Raising a lower bound one operator at a time: 5 electrons in 4 orbitals of HC≡C···H···NH₂ with H1 1.75 Å from C2 and 1.05 Å from N

The reacting complex HC≡C···H···NH₂, with H1 1.75 Å from C2 and 1.05 Å from N, in a straight line. We keep 5 electrons in 4 localized ROHF/cc-pVDZ orbitals of the doublet, and freeze the other 18. Filled in the mean field: 1 = σ(H1–N), 2 = sp(N). Half filled: 3 = sp(C2). Empty: 4 = σ*(H1–N).

Let a_p and b_p remove an up and a down electron from orbital p, and E_pq = a_p†a_q + b_p†b_q. Then H = Σ h_pq E_pq + ½ Σ (pq|rs) (E_pq E_rs − δ_qr E_ps) is defined by these rounded integrals, with h_pq = h_qp and (pq|rs) = (qp|rs) = (rs|pq). Any others are set to zero. That can drop small repulsion integrals, apart from their mean field, which we add to h. With that and the rounding, this H is only a model of the active space. Energies are in millihartree.
h11 = −2779, h22 = −2403, h33 = −1690, h44 = −1783, h12 = −171, h13 = 164, h14 = 163, h23 = −15, h24 = 90, h34 = −211
(11|11) = 714, (11|22) = 505, (11|33) = 341, (11|44) = 665, (22|22) = 712, (22|33) = 240, (22|44) = 499, (33|33) = 623, (33|44) = 371, (44|44) = 672
(12|12) = 34, (13|13) = 45, (14|14) = 161, (23|23) = 9, (24|24) = 29, (34|34) = 43
(11|12) = 27, (11|13) = −85, (11|14) = −5, (11|23) = 4, (11|24) = −36, (11|34) = 58, (22|12) = 38, (22|13) = −79, (22|14) = −117, (22|23) = 35, (22|24) = −19, (22|34) = 71, (33|12) = −4, (33|13) = 71, (33|14) = 35, (33|23) = −33, (33|24) = −6, (33|34) = −83, (44|12) = 19, (44|13) = −60, (44|14) = 16, (44|23) = 3, (44|24) = −30, (44|34) = 49
(12|13) = −7, (12|14) = −12, (12|23) = −7, (12|24) = −25, (12|34) = 4, (13|14) = 38, (13|23) = −12, (13|24) = 4, (13|34) = −34, (14|23) = −13, (14|34) = −31, (23|24) = 9, (23|34) = 12, (24|34) = −2

E₀ is the lowest energy of this finite-basis H for N↑ = 3 up and N↓ = 2 down electrons. Write u_p = a_p†a_p and d_p = b_p†b_p for the occupations. ⟨H⟩ is linear in the moments, the expectation values of normal-ordered products, which make up the reduced density matrices (RDMs). As H is real, we can take the state to be real, so that a product and its adjoint have the same moment. Minimizing ⟨H⟩ over all values of the moments that meet a chosen set of necessary conditions is a semidefinite program, and gives a lower bound (the variational 2-RDM method, or bootstrap).

The N-representability conditions that we impose are:
- Sum rules: ⟨(N↑ − 3)X⟩ = ⟨(N↓ − 2)X⟩ = 0, where X is 1, a_p†a_q or b_p†b_q.
- Products of occupations have the moments of some probability distribution over determinants. Any other moment has the box bounds ±0.5.
- The square O†O has ⟨O†O⟩ ≥ 0 for every real combination O of the operators in a chosen basis, so that their moment matrix ⟨A†B⟩ is positive semidefinite. It has a block for each way of changing N↑ and N↓: a†a (with b†b and 1), a†b, b†a, aa, ba, bb, a†a†, a†b†, b†b†, a, b, a† and b†. Complete blocks give the P (pair), Q (hole pair) and G (particle–hole) conditions.

This H is small enough to diagonalize, so we do that first. To make a trial state, we take the main kets of the exact lowest state, and optimize and round their amplitudes. This trial state, which we don't normalize, gives an upper bound. In its kets, pq creates the singlet pair a_p†b_q† + a_q†b_p†, pp creates a_p†b_p†, and a lone p creates a_p†.
ψ = 200|11 22 3⟩ − 17|22 44 3⟩ + 10|11 33 2⟩ − 9|22 34 1⟩ + 6|11 34 2⟩ + 6|22 33 4⟩ − 5|22 33 1⟩ − 4|14 22 3⟩ − 4|22 44 1⟩ − 3|11 44 3⟩ − 3|14 33 2⟩ + 2|11 24 3⟩ − |12 44 3⟩
Its energy is U ≈ −7586.851, and its correlation energy, counted from its first ket, is 18.9. The orbitals hold 1.98, 2.00, 1.00 and 0.02 electrons. By the gap we mean U minus the lower bound, and by a gain or loss a rise or fall of the lower bound. We also solve with complete blocks beforehand, and use that bound and E₀ to judge our progress and decide when to stop.

We start with the operators that act only within orbitals {1, 4} or {2, 3}:
Complete blocks: a, b, a†, b†
Block a†a: 1, u1, a1†a4, u2, a2†a3, a3†a2, u3, a4†a1, u4, d1, b1†b4, d2, b2†b3, b3†b2, d3, b4†b1, d4
Block a†b: a1†b1, a1†b4, a2†b2, a2†b3, a3†b2, a3†b3, a4†b1, a4†b4
Block b†a: b1†a1, b1†a4, b2†a2, b2†a3, b3†a2, b3†a3, b4†a1, b4†a4
Block aa: a4a1, a3a2
Block ba: b1a1, b4a1, b2a2, b3a2, b2a3, b3a3, b1a4, b4a4
Block bb: b4b1, b3b2
Block a†a†: a1†a4†, a2†a3†
Block a†b†: a1†b1†, a1†b4†, a2†b2†, a2†b3†, a3†b2†, a3†b3†, a4†b1†, a4†b4†
Block b†b†: b1†b4†, b2†b3†
The bound is then −9139.

At each step we look for single operators or small groups that would rule out the current minimizer, and shortlist them, mainly by cheap estimates that use ψ. We try each candidate by solving again, and keep the one that raises the bound most per operator. Those that we show or work through are picked afterwards: the winner, and a sample that favours large gains and violations. Choices are made before rounding, and ties or very near ties are broken arbitrarily. Gains, losses and computed bounds follow from the rounded gaps, so a very small gain or loss shows as zero. Moments, matrix entries, weights and other diagnostics are each rounded from unrounded values, so they can disagree in the last digits, or show as zero when small. Numbers are computed in floating point unless they are called proved. Proved bounds are rounded outwards, and the windows between them come from the printed numbers, as do percentages. By the minimizer we mean the optimal moments, taken near their analytic centre if they aren't unique.

The dual solution is a certificate: it writes ⟨H⟩ as the bound plus nonnegative terms, such as weighted squares. A term's slack is its value in ψ, so the slacks add up to the gap and show where the bound, or ψ, falls short. In a tight certificate, an operator's square can therefore have a large weight only if the operator nearly annihilates ψ. A certificate's split into squares isn't unique, so squares that we quote in different places can come from different splits.

Step 1. The gap is 1552. We try 29 candidates, and show 11.
Slack in each block or other part of the certificate, leaving out any that rounds to zero: box bounds 1542, a†a 1, a†b 1, a†b† 1, b 3, b† 4.
(a) The minimizer has ⟨d3a1†a3⟩ = −0.5 (0.00 in ψ; coefficient 142 in ⟨H⟩, counting every term with this moment) and ⟨a1†b3†b2a2⟩ = 0.5 (0.00 in ψ; coefficient −14 in ⟨H⟩). For A = a1†b3†, B = a2†b2† and C = a3†b3†,
⟨A†A⟩ = 1 − ⟨u1⟩ − ⟨d3⟩ + ⟨u1d3⟩ = 0.01
⟨A†B⟩ = ⟨a1†b3†b2a2⟩ = 0.5, ⟨B†B⟩ = 1 − ⟨u2⟩ − ⟨d2⟩ + ⟨u2d2⟩ = 0.00
⟨A†C⟩ = −⟨a1†a3⟩ + ⟨d3a1†a3⟩ = −0.50, ⟨B†C⟩ = ⟨a2†b2†b3a3⟩ = 0.00, ⟨C†C⟩ = 1 − ⟨u3⟩ − ⟨d3⟩ + ⟨u3d3⟩ = 0
So O = A − 0.7B + 0.7C has ⟨O†O⟩ = −1.4, against 0.01 in ψ.
Adding a1†b3† would constrain ⟨d3a1†a3⟩, ⟨a1†b3†b1a4⟩, ⟨a1†b3†b4a4⟩, ⟨d3a1†a2⟩ and 3 more, whose box-bound terms have slack 131 + 38 + 31 + 31 + 43 = 274. It gains 290.
(b) The minimizer has ⟨a2†b3†b1a3⟩ = 0.5 (0.00 in ψ; coefficient −24 in ⟨H⟩), ⟨a2†b1†b3a3⟩ = 0.5 (0.00 in ψ; coefficient −24 in ⟨H⟩), ⟨u2⟩ = 1.00, ⟨u3⟩ = 0.99, ⟨d3⟩ = 0.02, ⟨u2u3⟩ = 0.99 and ⟨d1d3⟩ = 0.01. For O = b1†b3 − 0.7 a2†a3 − 0.7 a3†a2,
⟨O†O⟩ = [⟨d3⟩ − ⟨d1d3⟩] + 0.49[⟨u3⟩ − ⟨u2u3⟩] + 0.49[⟨u2⟩ − ⟨u2u3⟩] − 1.4⟨a2†b3†b1a3⟩ − 1.4⟨a2†b1†b3a3⟩ = 0.01 + 0.00 + 0.00 − 0.70 − 0.70 = −1.39, against 0.01 in ψ.
Adding b1†b3 would constrain ⟨u3b1†b3⟩, ⟨d1b3†b4⟩, ⟨d2b1†b3⟩, ⟨a1†b3†b1a4⟩ and 6 more, whose box-bound terms have slack 138 + 42 + 41 + 38 + 112 = 371. It gains 373.
(c) The minimizer has ⟨u3b1†b3⟩ = −0.5 (0.03 in ψ; coefficient 142 in ⟨H⟩), ⟨d1⟩ = 0.98, ⟨u3d1⟩ = 0.98, ⟨u3d3⟩ = 0.01 and ⟨b1†b3⟩ = 0.12. For O = a3†b1 − a3†b3,
⟨O†O⟩ = [⟨d1⟩ − ⟨u3d1⟩] + [⟨d3⟩ − ⟨u3d3⟩] − 2[⟨b1†b3⟩ − ⟨u3b1†b3⟩] = 0.00 + 0.01 − 1.24 = −1.23, against less than 0.01 in ψ.
Adding a3†b1 would constrain ⟨u3b1†b3⟩, ⟨a1†b1†b4a3⟩, ⟨a3†b4†b1a4⟩, ⟨u3b1†b2⟩ and 4 more, whose box-bound terms have slack 138 + 38 + 31 + 31 + 48 = 286. It gains 310.
Gains from other candidates: a1†a2 → 145; a1†a3 → 360; b2†b1 → 133; b3†b4 → 321; b4†b3 → 323; b3a1 → 233; b4a3 → 265; a3†b1† → 307.
We keep b1†b3, which moves an electron from sp(C2) to σ(H1–N). Since b1†b3 puts an electron into the nearly full σ(H1–N), it nearly annihilates ψ, and its square averages to only 0.0037 there. The new certificate has b1†b3 in the square of b1†b3 + 0.48 u3 + 0.12 a1†a4 − 0.64 + …, with weight 310, and its cross terms with b1†b3 supply all of the coefficient 76 of ⟨a1†b3†b1a4⟩ in ⟨H⟩.

In tables, O combines the new operators, and perhaps some already in the basis, so that its square has a negative average at the minimizer.

Step 2. The gap is 1179. We try 27 candidates, and show 8.
The off-diagonal moments that lower the minimizer's energy most, relative to ψ, are ⟨d1a1†a3⟩ = 0.5 (0.00 in ψ; coefficient −170 in ⟨H⟩), ⟨d3a3†a4⟩ = 0.5 (0.00 in ψ; coefficient −166 in ⟨H⟩) and ⟨u3b3†b4⟩ = 0.5 (0.00 in ψ; coefficient −166 in ⟨H⟩).
The minimizer has ⟨a1†b4†b1a3⟩ = −0.5 (0.00 in ψ; coefficient 76 in ⟨H⟩), ⟨a2†b4†b2a3⟩ = −0.5 (0.00 in ψ; coefficient 18 in ⟨H⟩), ⟨d1⟩ = 0.99, ⟨d2⟩ = 0.99, ⟨d4⟩ = 0.01, ⟨u1d1⟩ = 0.99, ⟨u2d2⟩ = 0.99, ⟨u3d4⟩ = 0.01 and ⟨a1†b2†b1a2⟩ = 0.00. For O = a3†b4 − 0.7 a1†b1 − 0.7 a2†b2,
⟨O†O⟩ = [⟨d4⟩ − ⟨u3d4⟩] + 0.49[⟨d1⟩ − ⟨u1d1⟩] + 0.49[⟨d2⟩ − ⟨u2d2⟩] + 1.4⟨a1†b4†b1a3⟩ + 1.4⟨a2†b4†b2a3⟩ − 0.98⟨a1†b2†b1a2⟩ = 0.00 + 0.00 + 0.00 − 0.70 − 0.70 + 0.00 = −1.40, against less than 0.01 in ψ.
Adding a3†b4 would constrain ⟨u3b3†b4⟩, ⟨a1†b4†b1a3⟩, ⟨a3†b1†b4a4⟩, ⟨u3b2†b4⟩ and 3 more, whose box-bound terms have slack 140 + 38 + 30 + 17 + 26 = 251. It gains 276.
Other candidates:
add | O | ⟨O†O⟩ | in ψ | gain
a1†a2 | a1†a2 − 0.7 u3 + 0.7 d2 | −1.4 | 0.01 | 145
a1†a3, a3†a4, a4†a3 | b1†b4 − b2†b3 + 0.9 a1†a3 − 0.9 a3†a4 − 0.5 a4†a3 | −4.3 | 0.21 | 620
a3†a1 | a3†a1 + 0.7 b1†b4 − 0.7 b2†b3 | −1.4 | 0.01 | 362
a3†a4 | a3†a4 − 0.7 u1 + 0.7 d2 | −1.4 | 0.01 | 331
a3†b1 | a2†b2 + a3†b1 | −1.0 | <0.01 | 140
a3†b1† | a1†b4† + a3†b1† | −1.0 | <0.01 | 134
a3†b4† | a3†b4† + 0.7 a2†b2† − 0.7 a4†b1† | −1.4 | <0.01 | 276
We keep a3†a1, which moves an electron from σ(H1–N) to sp(C2). The new certificate has a3†a1 in the square of a1†a4 + 0.94 a3†a1 + 0.78 u3 − 1.03 + …, with weight 326.

Step 3. The gap is 817. We try 27 candidates, and show 9.
Terms with most slack, taking at most one from each block: 282(0.5 − ⟨u3b3†b4⟩) has 140; 264(0.5 − ⟨d3a3†a4⟩) has 131; 62(0.5 − ⟨a1†b3†b4a4⟩) has 31.
Off the diagonal, the energy is lowered most by ⟨d3a3†a4⟩ = 0.5 (0.00 in ψ; coefficient −166 in ⟨H⟩), ⟨u3b3†b4⟩ = 0.5 (0.00 in ψ; coefficient −166 in ⟨H⟩), ⟨u2b3†b4⟩ = −0.5 (0.01 in ψ; coefficient 142 in ⟨H⟩) and ⟨d2a3†a4⟩ = −0.5 (0.00 in ψ; coefficient 142 in ⟨H⟩).
The minimizer has ⟨d1b2†b4⟩ = 0.5 (−0.02 in ψ; coefficient −48 in ⟨H⟩), ⟨u3b2†b4⟩ = −0.5 (−0.02 in ψ; coefficient −12 in ⟨H⟩), ⟨u3⟩ = 0.98, ⟨d1⟩ = 0.97, ⟨d4⟩ = 0.01, ⟨u3d1⟩ = 0.97 and ⟨d2d4⟩ = 0. For O = b2†b4 + 0.7 u3 − 0.7 d1,
⟨O†O⟩ = [⟨d4⟩ − ⟨d2d4⟩] + 0.49⟨u3⟩ + 0.49⟨d1⟩ + 1.4⟨u3b2†b4⟩ − 1.4⟨d1b2†b4⟩ − 0.98⟨u3d1⟩ = 0.01 + 0.48 + 0.48 − 0.70 − 0.70 − 0.95 = −1.38, against 0.01 in ψ.
Adding b2†b4 would constrain ⟨u3b2†b4⟩, ⟨u1b2†b4⟩, ⟨a2†b4†b2a3⟩, ⟨a2†b2†b4a3⟩ and 4 more, whose box-bound terms have slack 17 + 13 + 9 + 9 + 17 = 65. It gains 65.
Other candidates:
add | O | ⟨O†O⟩ | in ψ | gain
b1†b2 | b1†b2 − 0.7 a1†a4 − 0.7 a2†a3 | −1.4 | 0.02 | 94
b3†b4 | b3†b4 − 0.7 a1†a4 + 0.7 a2†a3 | −1.4 | 0.01 | 258
b4†b3 | b4†b3 − 0.7 a1†a4 + 0.7 a2†a3 | −1.4 | 0.01 | 250
a1†b3 | a1†b3 + a2†b2 | −1.0 | <0.01 | 81
a3†b4 | a2†b2 − a3†b4 | −1.0 | <0.01 | 210
a4†b3 | a2†b2 − a4†b3 | −1.0 | <0.01 | 214
b3a4 | b4a1 − b3a4 | −1.0 | 0.01 | 206
a3†b4† | a2†b3† + a3†b4† | −1.0 | <0.01 | 215
We keep b3†b4, which moves an electron from σ*(H1–N) to sp(C2). Since b3†b4 takes an electron from the nearly empty σ*(H1–N), it nearly annihilates ψ, and its square averages to only 0.0088 there. The new certificate has b3†b4 in the square of b3†b4 − 0.62 a3†a1 − 0.59 b1†b3 − 0.53 u3 + …, with weight 290.

Step 4. The gap is 559. We try 24 candidates, and show 11.
(a) The minimizer has ⟨u1a2†a4⟩ = 0.5 (0.01 in ψ; coefficient −48 in ⟨H⟩), ⟨u2⟩ = 1.00, ⟨u4⟩ = 0.03, ⟨u1u2⟩ = 0.99, ⟨u1u4⟩ = 0.02 and ⟨a2†a4⟩ = 0. For O = a1†a2 + a1†a4,
⟨O†O⟩ = [⟨u2⟩ − ⟨u1u2⟩] + [⟨u4⟩ − ⟨u1u4⟩] + 2[⟨a2†a4⟩ − ⟨u1a2†a4⟩] = 0.01 + 0.01 − 1.00 = −0.98, against 0.02 in ψ.
Adding a1†a2 would constrain ⟨d3a1†a2⟩, ⟨a1†b4†b1a2⟩, ⟨a1†b1†b4a2⟩, ⟨d2a1†a2⟩ and 4 more, whose box-bound terms have slack 31 + 12 + 12 + 11 + 26 = 92. It gains 92.
(b) The minimizer has ⟨u3b1†b2⟩ = 0.5 (0.00 in ψ; coefficient −8 in ⟨H⟩), ⟨u3⟩ = 0.98, ⟨u3d1⟩ = 0.97 and ⟨u3d2⟩ = 0.97. For O = b1†a3 + b2†a3,
⟨O†O⟩ = [⟨u3⟩ − ⟨u3d1⟩] + [⟨u3⟩ − ⟨u3d2⟩] − 2⟨u3b1†b2⟩ = 0.01 + 0.01 − 1.00 = −0.98, against 0.01 in ψ.
Adding b1†a3 would constrain ⟨a3†b4†b1a4⟩, ⟨u3b1†b2⟩, ⟨d1a3†a4⟩ and ⟨a2†b1†b2a3⟩, whose box-bound terms have slack 31 + 31 + 9 + 7 = 78. It gains 74.
(c) The minimizer has ⟨a3†b4†b1a4⟩ = 0.5 (0.00 in ψ; coefficient −62 in ⟨H⟩), ⟨a3†b3†b2a4⟩ = −0.5 (0.00 in ψ; coefficient 24 in ⟨H⟩), ⟨d3⟩ = 0.03, ⟨d4⟩ = 0.01, ⟨u3u4⟩ = 0.01, ⟨d1d4⟩ = 0, ⟨d2d3⟩ = 0.02 and ⟨b1†b3†b4b2⟩ = 0.00. For O = a3†a4 − 0.7 b1†b4 + 0.7 b2†b3,
⟨O†O⟩ = [⟨u4⟩ − ⟨u3u4⟩] + 0.49[⟨d4⟩ − ⟨d1d4⟩] + 0.49[⟨d3⟩ − ⟨d2d3⟩] − 1.4⟨a3†b4†b1a4⟩ + 1.4⟨a3†b3†b2a4⟩ + 0.98⟨b1†b3†b4b2⟩ = 0.02 + 0.00 + 0.00 − 0.70 − 0.70 + 0.00 = −1.38, against 0.01 in ψ.
Adding a3†a4 would constrain ⟨d3a3†a4⟩, ⟨a3†b4†b1a4⟩, ⟨a3†b1†b4a4⟩, ⟨d2a3†a4⟩ and 4 more, whose box-bound terms have slack 131 + 31 + 30 + 22 + 34 = 248. It gains 252.
Gains from other candidates: a2†a4 → 68; a4†a3 → 165; b2†b1 → 88; a2†b4 → 50; a3†b1 → 78; a4†b3 → 174; b3a4 → 170; a3†b1† → 68.
We keep a3†a4, which moves an electron from σ*(H1–N) to sp(C2). The new certificate has a3†a4 in the square of a3†a4 − 0.87 a3†a1 − 0.82 d3 − 0.62 a1†a4 + …, with weight 188.

Step 5. The gap is 307. We try 24 candidates, and show 10.
Terms with most slack: 62(0.5 − ⟨d3a1†a2⟩) has 31; 62(0.5 − ⟨u3b1†b2⟩) has 31.
Off the diagonal, the energy is lowered most by ⟨u2b1†b2⟩ = −0.5 (0.00 in ψ; coefficient 76 in ⟨H⟩), ⟨d2a1†a2⟩ = −0.5 (0.00 in ψ; coefficient 76 in ⟨H⟩), ⟨u1b2†b4⟩ = 0.5 (−0.02 in ψ; coefficient −72 in ⟨H⟩) and ⟨d1a2†a4⟩ = 0.5 (0.01 in ψ; coefficient −72 in ⟨H⟩).
The minimizer has ⟨u2b2†b4⟩ = −0.5 (−0.02 in ψ; coefficient −38 in ⟨H⟩), ⟨d2⟩ = 0.98, ⟨d4⟩ = 0.01, ⟨u2d2⟩ = 0.98, ⟨u2d4⟩ = 0.01 and ⟨b2†b4⟩ = 0. For O = a2†b2 − a2†b4,
⟨O†O⟩ = [⟨d2⟩ − ⟨u2d2⟩] + [⟨d4⟩ − ⟨u2d4⟩] − 2[⟨b2†b4⟩ − ⟨u2b2†b4⟩] = 0.00 + 0.00 − 1.00 = −1.00, against less than 0.01 in ψ.
Adding a2†b4 would constrain ⟨a1†b4†b1a2⟩, ⟨a2†b2†b4a3⟩, ⟨d4a1†a2⟩, ⟨d4a2†a4⟩ and ⟨u2b2†b4⟩, whose box-bound terms have slack 12 + 9 + 8 + 7 + 5 = 41. It gains 51.
Other candidates:
add | O | ⟨O†O⟩ | in ψ | gain
a1†a2 | a1†a2 − b1†b4 | −1.0 | 0.02 | 87
a2†a1 | a2†a1 − b1†b4 | −1.0 | 0.01 | 88
b1†b2 | b1†b2 − 0.7 a1†a4 − 0.7 a2†a3 | −1.4 | 0.02 | 88
b2†b1 | b2†b1 − 0.7 a1†a4 − 0.7 a2†a3 | −1.4 | 0.01 | 89
a1†b3 | a1†b3 + a2†b2 | −1.0 | <0.01 | 41
a3†b1 | a2†b2 + a3†b1 | −1.0 | <0.01 | 37
b1†a2 | b1†a2 + 0.7 b1†a4 + 0.7 b2†a3 | −1.4 | 0.02 | 56
b1†a3 | b1†a3 + b2†a3 | −1.0 | 0.01 | 37
a4†b2† | a2†b3† + a4†b2† | −1.0 | <0.01 | 49
We keep b2†b1, which moves an electron from σ(H1–N) to sp(N). The new certificate has b2†b1 in the square of b1†b4 − 0.88 b2†b1 − 0.64 d1 + 0.56 d4 + …, with weight 88.

Step 6. The gap is 217.8. We try 24 candidates, and show 10.
Slack by part: box bounds 205, a†a 10, a†b 1, b†a 1, a†b† 1.
Terms with most slack: 62(0.5 − ⟨d3a1†a2⟩) has 31; 36(0.5 + ⟨u3b2†b4⟩) has 17.
Off the diagonal, the energy is lowered most by ⟨d2a1†a2⟩ = −0.5 (0.00 in ψ; coefficient 76 in ⟨H⟩), ⟨u1b2†b4⟩ = 0.5 (−0.02 in ψ; coefficient −72 in ⟨H⟩), ⟨d1a2†a4⟩ = 0.5 (0.01 in ψ; coefficient −72 in ⟨H⟩) and ⟨u4b2†b4⟩ = 0.5 (0.00 in ψ; coefficient −60 in ⟨H⟩).
add | O | ⟨O†O⟩ | in ψ | gain
a1†a2 | a1†a2 − 0.7 b1†b4 − 0.7 d4 | −1.4 | 0.02 | 86.9
a2†a1 | a2†a1 − b1†b4 | −1.0 | 0.01 | 87.9
a4†a2 | b2†b3 − d4 + 0.7 a4†a2 | −0.90 | 0.50 | 46.5
b2†b4 | a2†a3 + b2†b4 | −1.0 | <0.01 | 59.8
a1†b3 | a1†b3 + a2†b2 | −1.0 | <0.01 | 40.5
a2†b4 | a2†b2 − a2†b4 | −1.0 | <0.01 | 49.9
b4a2 | b4a1 − b4a2 | −1.0 | 0.01 | 44.2
b3a4 | b3a2 + b3a4 | −0.93 | 0.011 | 31.5
a2†b1† | a1†b4† − a2†b1† | −1.0 | <0.01 | 36.6
a2†b4† | a2†b2† + a2†b4† | −1.0 | <0.01 | 49.4
We keep a2†a1, which moves an electron from σ(H1–N) to sp(N).

Step 7. The gap is 129.9. We try 24 candidates, and show 9.
Terms with most slack: 36(0.5 + ⟨u3b2†b4⟩) has 17; 30(0.5 + ⟨d3a2†a4⟩) has 15.
(a) The minimizer has ⟨d4a2†a4⟩ = 0.5 (0.00 in ψ; coefficient −60 in ⟨H⟩), ⟨u4⟩ = 0.03, ⟨d4⟩ = 0.01 and ⟨u2u4⟩ = 0.03. For O = a2†a4 − d4,
⟨O†O⟩ = [⟨u4⟩ − ⟨u2u4⟩] + ⟨d4⟩ − 2⟨d4a2†a4⟩ = 0.00 + 0.01 − 1.00 = −0.99, against 0.01 in ψ.
Adding a2†a4 would constrain ⟨d3a2†a4⟩, ⟨d1a2†a4⟩, ⟨a2†b2†b3a4⟩, ⟨d4a2†a4⟩ and 2 more, whose box-bound terms have slack 15 + 15 + 9 + 9 + 11 = 59. It gains 58.6.
(b) The minimizer has ⟨a2†b4†b2a3⟩ = −0.5 (0.00 in ψ; coefficient 18 in ⟨H⟩), ⟨u3⟩ = 0.98, ⟨u2u3⟩ = 0.98 and ⟨d2d4⟩ = 0.01. For O = a2†a3 + b2†b4,
⟨O†O⟩ = [⟨u3⟩ − ⟨u2u3⟩] + [⟨d4⟩ − ⟨d2d4⟩] + 2⟨a2†b4†b2a3⟩ = 0.00 + 0.00 − 1.00 = −1.00, against less than 0.01 in ψ.
Adding b2†b4 would constrain ⟨u3b2†b4⟩, ⟨u1b2†b4⟩, ⟨a2†b4†b2a3⟩, ⟨a2†b2†b4a3⟩ and 2 more, whose box-bound terms have slack 17 + 12 + 9 + 9 + 11 = 58. It gains 59.6.
(c) The minimizer has ⟨d1a2†a4⟩ = 0.5 (0.01 in ψ; coefficient −72 in ⟨H⟩), ⟨u2⟩ = 1.00, ⟨d1⟩ = 0.97, ⟨u2d1⟩ = 0.97, ⟨u4d1⟩ = 0.01 and ⟨a2†a4⟩ = 0. For O = a2†b1† − a4†b1†,
⟨O†O⟩ = [1 − ⟨u2⟩ − ⟨d1⟩ + ⟨u2d1⟩] + [1 − ⟨u4⟩ − ⟨d1⟩ + ⟨u4d1⟩] − 2[⟨d1a2†a4⟩ − ⟨a2†a4⟩] = 0.00 + 0.01 − 1.00 = −0.99, against less than 0.01 in ψ.
Adding a2†b1† would constrain ⟨d1a2†a4⟩, whose box-bound term has slack 15. It gains 17.0.
Gains from other candidates: a4†a2 → 46.9; b4†b2 → 53.8; a3†b4 → 32.9; b4a2 → 25.4; b3a4 → 31.7; a3†b4† → 31.6.
We keep b2†b4, which moves an electron from σ*(H1–N) to sp(N). The new certificate has b2†b4 in the square of b2†b4 − 0.52 a2†a1 + 0.52 b1†b4 − 0.14 u1 + …, with weight 122, and its cross terms with b2†b4 supply −34 of the coefficient −72 of ⟨u1b2†b4⟩ in ⟨H⟩.

Step 8. The gap is 70.3. We try 26 candidates, and show 8.
Slack by part: box bounds 59, a†a 9, a†b 1, b†a 1.
Terms with most slack: 35(0.5 + ⟨d3a2†a4⟩) has 17; 25(0.5 − ⟨d1a2†a4⟩) has 12; 18(0.5 + ⟨a2†b2†b3a4⟩) has 9.
(a) The minimizer has ⟨a2†b2†b3a4⟩ = −0.5 (0.00 in ψ; coefficient 18 in ⟨H⟩), ⟨d4a2†a4⟩ = 0.5 (0.00 in ψ; coefficient −60 in ⟨H⟩), ⟨u2⟩ = 1.00, ⟨d3⟩ = 0.04, ⟨d4⟩ = 0.01, ⟨u2u4⟩ = 0.03, ⟨d2d3⟩ = 0.02 and ⟨d4b2†b3⟩ = 0.00. For O = b2†b3 − d4 + 0.7 a4†a2,
⟨O†O⟩ = [⟨d3⟩ − ⟨d2d3⟩] + ⟨d4⟩ + 0.49[⟨u2⟩ − ⟨u2u4⟩] − 2⟨d4b2†b3⟩ + 1.4⟨a2†b2†b3a4⟩ − 1.4⟨d4a2†a4⟩ = 0.02 + 0.01 + 0.48 + 0.00 − 0.70 − 0.70 = −0.89, against 0.50 in ψ.
Adding a4†a2 would constrain ⟨d3a2†a4⟩, ⟨d1a2†a4⟩, ⟨a2†b2†b3a4⟩, ⟨a2†b3†b2a4⟩ and 2 more, whose box-bound terms have slack 17 + 12 + 9 + 9 + 11 = 58. It gains 47.5.
(b) The minimizer has ⟨u4⟩ = 0.03. For O = a2†a4 − d4,
⟨O†O⟩ = [⟨u4⟩ − ⟨u2u4⟩] + ⟨d4⟩ − 2⟨d4a2†a4⟩ = 0.00 + 0.01 − 1.00 = −0.99, against 0.01 in ψ.
Adding a2†a4 would constrain ⟨d3a2†a4⟩, ⟨d1a2†a4⟩, ⟨a2†b2†b3a4⟩, ⟨a2†b3†b2a4⟩ and 2 more, whose box-bound terms have slack 17 + 12 + 9 + 9 + 11 = 58. It gains 58.6.
Gains from other candidates: a4†b3 → 33.2; b3†a4 → 28.3; b4†a2 → 7.8; b2a4 → 16.6; b3a4 → 32.0; a4†b3† → 33.6.
We keep a2†a4, which moves an electron from σ*(H1–N) to sp(N). The new certificate has a2†a4 in the square of a2†a4 − 0.58 a2†a1 + 0.29 a3†a4 − 0.11 d1 + …, with weight 153, and its cross terms with a2†a4 supply −34 of the coefficient −72 of ⟨d1a2†a4⟩ in ⟨H⟩.

Step 9. The gap is 11.67. We try 27 candidates, and show 12.
Slack by part: determinants 0.2, a†a 9.2, a†b 0.7, b†a 0.8, ba 0.3, a†b† 0.5.
Terms with most slack: the square of a1†a4 + 0.97 a3†a1 + 0.94 d3 − 1.16 + … with weight 177 has 4.1.
(a) The minimizer has ⟨a1†b1†b3a4⟩ = −0.13 (−0.03 in ψ; coefficient 76 in ⟨H⟩) and ⟨u1d1⟩ = 0.969 (0.988 in ψ). For A = a1†b1†, B = a3†b2† and C = a4†b3†,
⟨A†A⟩ = 1 − ⟨u1⟩ − ⟨d1⟩ + ⟨u1d1⟩ = 0.006
⟨A†B⟩ = ⟨a1†b1†b2a3⟩ = −0.001, ⟨B†B⟩ = 1 − ⟨u3⟩ − ⟨d2⟩ + ⟨u3d2⟩ = 0.003
⟨A†C⟩ = ⟨a1†b1†b3a4⟩ = −0.126, ⟨B†C⟩ = ⟨a3†b2†b3a4⟩ = −0.07, ⟨C†C⟩ = 1 − ⟨u4⟩ − ⟨d3⟩ + ⟨u4d3⟩ = 0.96
So O = A + 0.7B + 0.2C has ⟨O†O⟩ = −0.026, against 0.029 in ψ.
Adding a4†b3† gains 2.63.
(b) The minimizer has ⟨a1†b1†b3a4⟩ = −0.13 (−0.03 in ψ; coefficient 76 in ⟨H⟩) and ⟨a3†b1†b3a4⟩ = 0.12 (0.04 in ψ; coefficient −68 in ⟨H⟩). For A = a1†a4, B = a3†a4, C = b3†b1 and D = b4†b1,
⟨A†A⟩ = ⟨u4⟩ − ⟨u1u4⟩ = 0.008
⟨A†B⟩ = −⟨u4a1†a3⟩ = −0.008, ⟨B†B⟩ = ⟨u4⟩ − ⟨u3u4⟩ = 0.018
⟨A†C⟩ = ⟨a1†b1†b3a4⟩ = −0.126, ⟨B†C⟩ = ⟨a3†b1†b3a4⟩ = 0.124, ⟨C†C⟩ = ⟨d1⟩ − ⟨d1d3⟩ = 0.96
⟨A†D⟩ = ⟨a1†b1†b4a4⟩ = −0.07, ⟨B†D⟩ = ⟨a3†b1†b4a4⟩ = 0.08, ⟨C†D⟩ = −⟨d1b3†b4⟩ = 0.00, ⟨D†D⟩ = ⟨d1⟩ − ⟨d1d4⟩ = 0.97
So O = A − 0.7B + 0.2C + 0.1D has ⟨O†O⟩ = −0.034, against 0.021 in ψ.
Adding b3†b1 gains 5.26.
Gains from other candidates: a4†a2 → 0.31; b1†b2 → 0.46; a1†b3 → 2.42; a2†b4 → 0.46; a3†b4 → 1.65; b3†a1 → 1.59; b1a3 and b3a4 → 3.29; b3a4 → 0.27; a1†b2† → 0.48; a3†b1† → 0.70.
We keep b3†b1, which moves an electron from σ(H1–N) to sp(C2). To see why a3†a4 and b3†b1 go together, note that a3†a4|22 34 1⟩ = −b3†b1|11 22 3⟩. These kets have amplitudes −9 and 200 in ψ, so they cancel in a3†a4 − 0.045 b3†b1. Its square averages to 0.0013 in ψ, against 0.0033 for a3†a4 alone.

Step 10. The gap is 6.41. We try 25 candidates, and show 11.
Slack by part: determinants 0.1, a†a 5.2, a†b 0.2, b†a 0.1, ba 0.3, a†b† 0.5.
(a) The minimizer has ⟨a1†b4†b1a3⟩ = −0.024 (0.000 in ψ; coefficient 76 in ⟨H⟩), ⟨u1⟩ = 0.992, ⟨u3⟩ = 0.986, ⟨d1⟩ = 0.983, ⟨d4⟩ = 0.010, ⟨u1d4⟩ = 0.003 and ⟨u3d1⟩ = 0.976. For O = a1†b4† + 0.9 a3†b1†,
⟨O†O⟩ = [1 − ⟨u1⟩ − ⟨d4⟩ + ⟨u1d4⟩] + 0.81[1 − ⟨u3⟩ − ⟨d1⟩ + ⟨u3d1⟩] + 1.8⟨a1†b4†b1a3⟩ = 0.001 + 0.006 − 0.043 = −0.036, against 0.0041 in ψ.
Adding a3†b1† gains 0.57.
(b) The minimizer has ⟨a1†b3†b4a4⟩ = 0.053 (0.00 in ψ; coefficient −62 in ⟨H⟩), ⟨u4⟩ = 0.024, ⟨d3⟩ = 0.03, ⟨u1u4⟩ = 0.016 and ⟨d3d4⟩ = 0.00. For O = a1†a4 − 0.9 b4†b3,
⟨O†O⟩ = [⟨u4⟩ − ⟨u1u4⟩] + 0.81[⟨d3⟩ − ⟨d3d4⟩] − 1.8⟨a1†b3†b4a4⟩ = 0.008 + 0.024 − 0.095 = −0.063, against 0.019 in ψ.
Adding b4†b3 gains 1.59.
(c) The minimizer has ⟨d1d3⟩ = 0.016 (0.004 in ψ) and ⟨a3†b1†b3a4⟩ = 0.08 (0.04 in ψ; coefficient −68 in ⟨H⟩). For A = b2†b4, B = b1†b3, C = b1†b4 and D = a4†a3,
⟨A†A⟩ = ⟨d4⟩ − ⟨d2d4⟩ = 0.0028
⟨A†B⟩ = −⟨b1†b4†b3b2⟩ = −0.0014, ⟨B†B⟩ = ⟨d3⟩ − ⟨d1d3⟩ = 0.010
⟨A†C⟩ = −⟨d4b1†b2⟩ = −0.0037, ⟨B†C⟩ = ⟨b3†b4⟩ − ⟨d1b3†b4⟩ = 0.0025, ⟨C†C⟩ = ⟨d4⟩ − ⟨d1d4⟩ = 0.008
⟨A†D⟩ = ⟨a3†b2†b4a4⟩ = 0.025, ⟨B†D⟩ = ⟨a3†b1†b3a4⟩ = 0.082, ⟨C†D⟩ = ⟨a3†b1†b4a4⟩ = 0.057, ⟨D†D⟩ = ⟨u3⟩ − ⟨u3u4⟩ = 0.98
So O = A + 0.7B + 0.7C − 0.1D has ⟨O†O⟩ = −0.0077, against 0.0094 in ψ.
Adding a4†a3 gains 2.23.
Gains from other candidates: b1†b2 → 0.56; a1†b3 → 0.51; a4†b3 → 1.27; b1†a3, b2†a4 and b3†a1 → 0.30; b4†a3 → 0.18; b3a1 → 1.22; a1†b2† → 0.41; a4†b2† → 0.22.
We keep a4†a3, which moves an electron from sp(C2) to σ*(H1–N).

Step 11. The gap is 4.18. We try 29 candidates, and show 8.
Terms with most slack: the square of a3†a1 + 0.94 a1†a4 − 0.65 a3†a4 − 0.76 + … with weight 223 has 1.2; the square of a2†b2† + 0.09 a3†b3† − 0.08 a1†b4† + 0.08 a2†b3† + … with weight 544 has 0.34.
add | O | ⟨O†O⟩ | in ψ | gain
a1†a3 | a1†a3 + b1†b4 | −0.046 | 0.018 | 1.48
b4†b3 | a1†a4 − 0.8 b4†b3 | −0.046 | 0.017 | 1.10
a1†b3 | a1†b3 − 0.8 a4†b4 − 0.4 a3†b3 | −0.0051 | 0.0010 | 0.44
a4†b3 | a1†b4 + 0.9 a4†b3 | −0.060 | 0.014 | 0.89
b2a1 | b4a4 − 0.3 b4a1 + 0.2 b3a3 + 0.08 b1a1 − 0.04 b2a1 + 0.04 b2a2 | −0.00072 | 0.0025 | 0.11
b3a1 | b4a4 − 0.8 b3a1 | −0.045 | 0.015 | 0.87
a1†b3† | a3†b2† − 0.9 a1†b3† | −0.018 | 0.0080 | 0.79
a3†b1† | a1†b4† + 0.9 a3†b1† | −0.051 | 0.0041 | 0.70
We keep a1†a3, which moves an electron from sp(C2) to σ(H1–N). The new certificate has a1†a3 in the square of d3 + 0.91 u3 − 0.89 a3†a4 + 0.5 a1†a3 + 0.47 b1†b4 + …, with weight 141, and its cross terms with a1†a3 supply 66 of the coefficient 76 of ⟨a1†b4†b1a3⟩ in ⟨H⟩.

Step 12. The gap is 2.700. We try 27 candidates, and show 7.
Slack by part: determinants 0.04, a†a 2.00, a†b 0.08, ba 0.16, a†b† 0.42.
Terms with most slack: the square of b1†b4 − 0.84 b3†b4 + 0.53 d3 − 0.52 + … with weight 231 has 0.8; the square of a2†b2† − 0.06 a3†b2† + 0.05 a1†b1† − 0.04 a1†b4† + … with weight 590 has 0.30; the square of b4a4 + 0.26 b3a3 + 0.21 b1a4 + 0.09 b1a1 + … with weight 115 has 0.16.
(a) The minimizer has ⟨a1†b3†b4a4⟩ = 0.036 (0.00 in ψ; coefficient −62 in ⟨H⟩), ⟨u1d3⟩ = 0.014 and ⟨u4d4⟩ = 0.009. For O = b4a4 − 0.9 b3a1,
⟨O†O⟩ = ⟨u4d4⟩ + 0.81⟨u1d3⟩ − 1.8⟨a1†b3†b4a4⟩ = 0.009 + 0.011 − 0.065 = −0.045, against 0.017 in ψ.
Adding b3a1 gains 0.725.
(b) The minimizer has ⟨u4⟩ = 0.014, ⟨d3⟩ = 0.014, ⟨u1u4⟩ = 0.006 and ⟨d3d4⟩ = 0.001. For O = a1†a4 − 0.9 b4†b3,
⟨O†O⟩ = [⟨u4⟩ − ⟨u1u4⟩] + 0.81[⟨d3⟩ − ⟨d3d4⟩] − 1.8⟨a1†b3†b4a4⟩ = 0.008 + 0.011 − 0.065 = −0.046, against 0.019 in ψ.
Adding b4†b3 gains 0.905.
Gains from other candidates: b1†b2 → 0.389; a2†b4 → 0.142; a4†b3 → 0.717; a1†b2† → 0.253; a4†b3† → 0.258.
We keep b4†b3, which moves an electron from sp(C2) to σ*(H1–N).

Step 13. The gap is 1.795. We try 31 candidates, and show 11.
Slack by part: a†a 1.24, a†b 0.08, ba 0.20, a†b† 0.28.
Terms with most slack: the square of a2†a4 − 0.78 a2†a1 + 0.34 a3†a4 + 0.34 b2†b4 + … with weight 185 has 0.50; the square of a2†b2† − 0.07 a3†b2† + 0.06 a1†b1† − 0.05 a1†b4† + … with weight 532 has 0.20; the square of b4a4 + 0.13 b1a4 + 0.11 b3a2 + 0.09 b1a1 + … with weight 197 has 0.20.
(a) The minimizer has ⟨a2†b2†b3a4⟩ = −0.027 (0.000 in ψ; coefficient 18 in ⟨H⟩) and ⟨u2u4⟩ = 0.0131 (0.0119 in ψ). For A = a2†a4, B = b3†b2, C = b4†b2 and D = b4†b1,
⟨A†A⟩ = ⟨u4⟩ − ⟨u2u4⟩ = 0.00137
⟨A†B⟩ = ⟨a2†b2†b3a4⟩ = −0.0266, ⟨B†B⟩ = ⟨d2⟩ − ⟨d2d3⟩ = 0.99
⟨A†C⟩ = ⟨a2†b2†b4a4⟩ = −0.0339, ⟨B†C⟩ = −⟨d2b3†b4⟩ = 0.00, ⟨C†C⟩ = ⟨d2⟩ − ⟨d2d4⟩ = 0.98
⟨A†D⟩ = ⟨a2†b1†b4a4⟩ = 0.016, ⟨B†D⟩ = −⟨b1†b3†b4b2⟩ = 0.00, ⟨C†D⟩ = ⟨b1†b2⟩ − ⟨d4b1†b2⟩ = 0.00, ⟨D†D⟩ = ⟨d1⟩ − ⟨d1d4⟩ = 0.99
So O = A + 0.03B + 0.03C − 0.02D has ⟨O†O⟩ = −0.00073, against 0.0014 in ψ.
Adding b4†b2 gains 0.443.
(b) The minimizer has ⟨b1†b2⟩ = 0.0075 (0.0040 in ψ; coefficient −342 in ⟨H⟩) and ⟨d1a1†a3⟩ = 0.0018 (0.0004 in ψ; coefficient −170 in ⟨H⟩). For A = a3†b1, B = a1†b1 and C = a3†b2,
⟨A†A⟩ = ⟨d1⟩ − ⟨u3d1⟩ = 0.0010
⟨A†B⟩ = −⟨d1a1†a3⟩ = −0.0018, ⟨B†B⟩ = ⟨d1⟩ − ⟨u1d1⟩ = 0.0015
⟨A†C⟩ = ⟨b1†b2⟩ − ⟨u3b1†b2⟩ = 0.0016, ⟨B†C⟩ = −⟨a1†b2†b1a3⟩ = −0.0006, ⟨C†C⟩ = ⟨d2⟩ − ⟨u3d2⟩ = 0.002
So O = A + 0.7B − 0.4C has ⟨O†O⟩ = −0.0014, against 0.00033 in ψ.
Adding a3†b1 gains 0.044.
Gains from other candidates: a1†a2 → 0.332; a3†b4 → 0.046; a4†b2 → 0.266; b2†a4, b3†a1 and b4†a2 → 0.039; b2a1, b1a2 and b1a3 → 0.409; b1a2 and b1a3 → 0.197; b1a3 → 0.123; a1†b3† → 0.360; a3†b4† → 0.131.
We keep b4†b2, which moves an electron from sp(N) to σ*(H1–N).

Step 14. The gap is 1.352. We try 30 candidates, and show 8.
add | O | ⟨O†O⟩ | in ψ | gain
a1†a2 | b2†b3 − 0.9 a1†a2 | −0.026 | 0.011 | 0.306
a1†b3 | a1†b3 − 0.7 a4†b4 − 0.6 a2†b3 | −0.0018 | 0.00026 | 0.076
a4†b2 | a1†b4 − 0.6 a3†b3 + 0.6 a4†b4 − 0.13 a4†b1 + 0.04 a4†b2 | −0.00068 | 0.00024 | 0.098
b1a3 | b4a4 + 0.08 b1a1 + 0.03 b2a2 − 0.02 b1a3 | −0.00036 | 0.00034 | 0.130
a1†a2†, a1†a3†, a2†a4† | a1†a3† + 0.9 a1†a2† + 0.9 a2†a4† | −0.00086 | 0 | 0.065
a1†a3†, a2†a4†, a3†a4† | a2†a4† + 0.9 a1†a3† − 0.9 a3†a4† | −0.00086 | 0 | 0.065
a1†b3† | a2†b2† − 0.8 a1†b3† | −0.029 | 0.0050 | 0.376
a2†b1† | a2†b1† − 0.9 a1†b4† | −0.011 | 0.0011 | 0.143
We keep a1†b3†, which puts a pair into σ(H1–N) and sp(C2).

Step 15. The gap is 0.976. We try 30 candidates, and show 8.
Slack by part: a†a 0.75, a†b 0.06, ba 0.08, a†b† 0.09.
add | O | ⟨O†O⟩ | in ψ | gain
a4†a2 | b2†b4 + 0.4 u2 + 0.03 a4†a2 + 0.02 b3†b1 − 0.38 | −0.00051 | 0.00021 | 0.123
a4†b2 | a1†b4 − a3†b3 − 0.13 a4†b1 + 0.04 a4†b2 | −0.00069 | 0.000057 | 0.083
b2†a1 | b1†a4 + 0.7 b2†a3 − 0.6 b2†a1 − 0.3 b1†a1 − 0.3 b4†a4 − 0.08 b4†a1 | −0.00020 | 0.00072 | 0.004
b1a3 | b4a4 + 0.2 b1a4 + 0.09 b1a1 + 0.02 b2a2 − 0.02 b1a3 | −0.00033 | 0.00016 | 0.075
a2†a4† | a1†a4† + a2†a4† | −0.00078 | 0 | 0.029
a1†b2†, a4†b3† | a1†b2† − 0.8 a4†b1† − 0.05 a4†b3† | −0.0033 | 0.0010 | 0.207
a4†b2† | a4†b1† + a4†b2† + 0.8 a3†b2† | −0.0037 | 0.00047 | 0.144
a4†b3† | a1†b1† + 0.9 a2†b2† + 0.7 a3†b2† + 0.1 a4†b4† + 0.07 a4†b3† | −0.0036 | 0.00037 | 0.165
We keep a4†b3†, which puts a pair into sp(C2) and σ*(H1–N). The new certificate has a4†b3† in the square of a2†b2† + 0.71 a1†b1† + 0.27 a3†b3† + 0.04 a4†b3† + …, with weight 155, and its cross terms with a4†b3† supply 12 of the coefficient 18 of ⟨a2†b2†b3a4⟩ in ⟨H⟩.

Step 16. The gap is 0.811. We try 31 candidates, and show 7.
add | O | ⟨O†O⟩ | in ψ | gain
a4†a2 | b2†b4 + 0.41 u2 + 0.03 a4†a2 + 0.02 b3†b1 − 0.39 | −0.00038 | 0.00021 | 0.118
a4†b2 | a1†b4 − a3†b3 − 0.13 a4†b1 + 0.04 a4†b2 | −0.00065 | 0.000057 | 0.054
b3†a1, b4†a3 | b1†a4 − 0.08 b4†a1 + 0.05 b3†a3 − 0.03 b3†a1 + 0.02 b4†a3 | −0.00033 | 0.00014 | 0.019
b3b1, b4b2, b4b3 | b4b1 − 0.5 b3b1 + 0.4 b3b2 + 0.3 b4b3 − 0.2 b4b2 | −0.00054 | 0.00027 | 0.038
a1†a2† | a1†a2† − a2†a3† | −0.00034 | 0 | 0.005
a1†b2† | a1†b2† − 0.8 a4†b1† − 0.04 a4†b3† | −0.0028 | 0.00076 | 0.042
a3†b1† | a3†b1† − 0.9 a2†b2† − 0.05 a4†b3† − 0.04 a4†b4† | −0.0029 | 0.00007 | 0.133
We keep a3†b1†, which puts a pair into σ(H1–N) and sp(C2). Note that a3†b1†|22 34 1⟩ = −a4†b3†|11 22 3⟩. These kets have amplitudes −9 and 200 in ψ, so they cancel in a3†b1† − 0.045 a4†b3†. Its square averages to 0.00040 in ψ, against 0.0024 for a3†b1† alone. The new certificate has a3†b1† in the square of a3†b1† + 0.71 a3†b3† − 0.37 a3†b2† − 0.07 a4†b3† + …, with weight 126, and its cross terms with a3†b1† supply −18 of the coefficient −68 of ⟨a3†b1†b3a4⟩ in ⟨H⟩.

Step 17. The gap is 0.678. We try 29 candidates, and show 10.
Terms with most slack: the square of a3†a4 − 0.69 u3 − 0.5 a1†a4 + 0.83 + … with weight 264 has 0.16; the square of a2†b2† + 0.43 a3†b3† + 0.08 a1†b3† + 0.07 a3†b2† + … with weight 401 has 0.08.
add | O | ⟨O†O⟩ | in ψ | gain
a4†a2 | b2†b4 + 0.3 u2 + 0.03 a4†a2 + 0.02 b3†b1 − 0.28 | −0.00046 | 0.00022 | 0.153
a1†b3 | a1†b3 − 0.9 a4†b4 + 0.4 a3†b2 | −0.0012 | 0.00015 | 0.057
a2†b4, a4†b2 | a2†b4 − 0.5 a2†b2 − 0.03 a4†b2 | −0.00074 | 0.00013 | 0.186
a3†b4 | a3†b4 − 0.6 a2†b3 + 0.5 a3†b3 + 0.04 a4†b1 | −0.00029 | 0.00023 | 0.016
b1a2, b1a3 | b4a4 + 0.08 b1a1 + 0.02 b2a2 − 0.02 b1a3 − 0.01 b1a2 | −0.00029 | 0.00013 | 0.093
b1a3 | b4a4 + 0.2 b1a4 + 0.09 b1a1 + 0.02 b2a2 − 0.02 b1a3 | −0.00025 | 0.00016 | 0.055
a1†a2† | a1†a2† − a2†a3† | −0.00037 | 0 | 0.009
a2†b4† | a2†b2† + 0.6 a2†b4† + 0.03 a4†b4† | −0.00025 | 0.000082 | 0.047
a4†b2† | a4†b1† + 0.9 a3†b2† + 0.9 a4†b2† + 0.2 a1†b3† | −0.00073 | 0.00026 | 0.015
b2†b4† | b2†b3† + 0.5 b2†b4† + 0.3 b1†b4† | −0.00011 | 0.00027 | 0.004
We keep a4†a2, which moves an electron from sp(N) to σ*(H1–N).

With 17 operators added, the bound is −7587.376 and the gap is 0.525. We stop here, because little is left to gain in this way.

Gains from completing one block: a†a → 0.112; a†b → 0.266; b†a → 0.016; aa → 0.000; ba → 0.055; bb → 0.016; a†a† → 0.025; a†b† → 0.175; b†b† → 0.016.
Completing every block, which gives all of P, Q and G, would leave a gap of 0.226. Adding the T1 and T2 conditions as well, ⟨O†O + OO†⟩ ≥ 0 for every cubic O, would leave 0.220.

To see which of the first 16 choices still matter, we take each out of the final basis in turn:
operators | gain when added | loss if removed now
b1†b3 | 373 | 0.424
a3†a1 | 362 | 1.245
b3†b4 | 258 | 1.392
a3†a4 | 252 | 63.9
b2†b1 | 89 | 50.5
a2†a1 | 87.9 | 50.2
b2†b4 | 59.6 | 2.88
a2†a4 | 58.6 | 9.98
b3†b1 | 5.26 | 1.655
a4†a3 | 2.23 | 0.383
a1†a3 | 1.48 | 0.156
b4†b3 | 0.905 | 0.795
b4†b2 | 0.443 | 0.178
a1†b3† | 0.376 | 0.433
a4†b3† | 0.165 | 0.305
a3†b1† | 0.133 | 0.168

The sum-of-squares certificate for the conditions that we chose, rounded to rational numbers and verified in exact arithmetic, proves E₀ ≥ −7587.376. These are some of its main squares:
weight | operator | slack
795 | a1†a4 + 0.27 b1†b4 + 0.18 d3 − 0.15 a2†a1 + … | 0.05
540 | b1†b4 + 0.25 u4 − 0.24 b2†b1 − 0.23 + … | 0.02
397 | a3†a4 − 0.38 u3 − 0.34 d3 + 0.33 + … | 0.10
222 | a1†b1† − 0.23 a1†b4† + 0.21 a4†b1† − 0.16 a3†b2† + … | 0.004
214 | a1†b4 − 0.45 a1†b1 − 0.45 a4†b4 − 0.11 a3†b3 + … | 0.002
125 | u3 − 0.66 b3†b4 − 0.49 d4 − 0.82 + … | 0.08
Note that u3|11 22 3⟩ = |11 22 3⟩. So this ket of ψ is annihilated by u3 − 1. Its square averages to 0.003 in ψ, against 1.0 for u3 alone.

With the trial state, we have proved −7587.376 ≤ E₀ ≤ −7586.850, a window of 0.526, or 2.8% of ψ's correlation energy. Our earlier diagonalization gave E₀ ≈ −7587.071, so the lower bound is off by 0.305 and the upper by 0.221.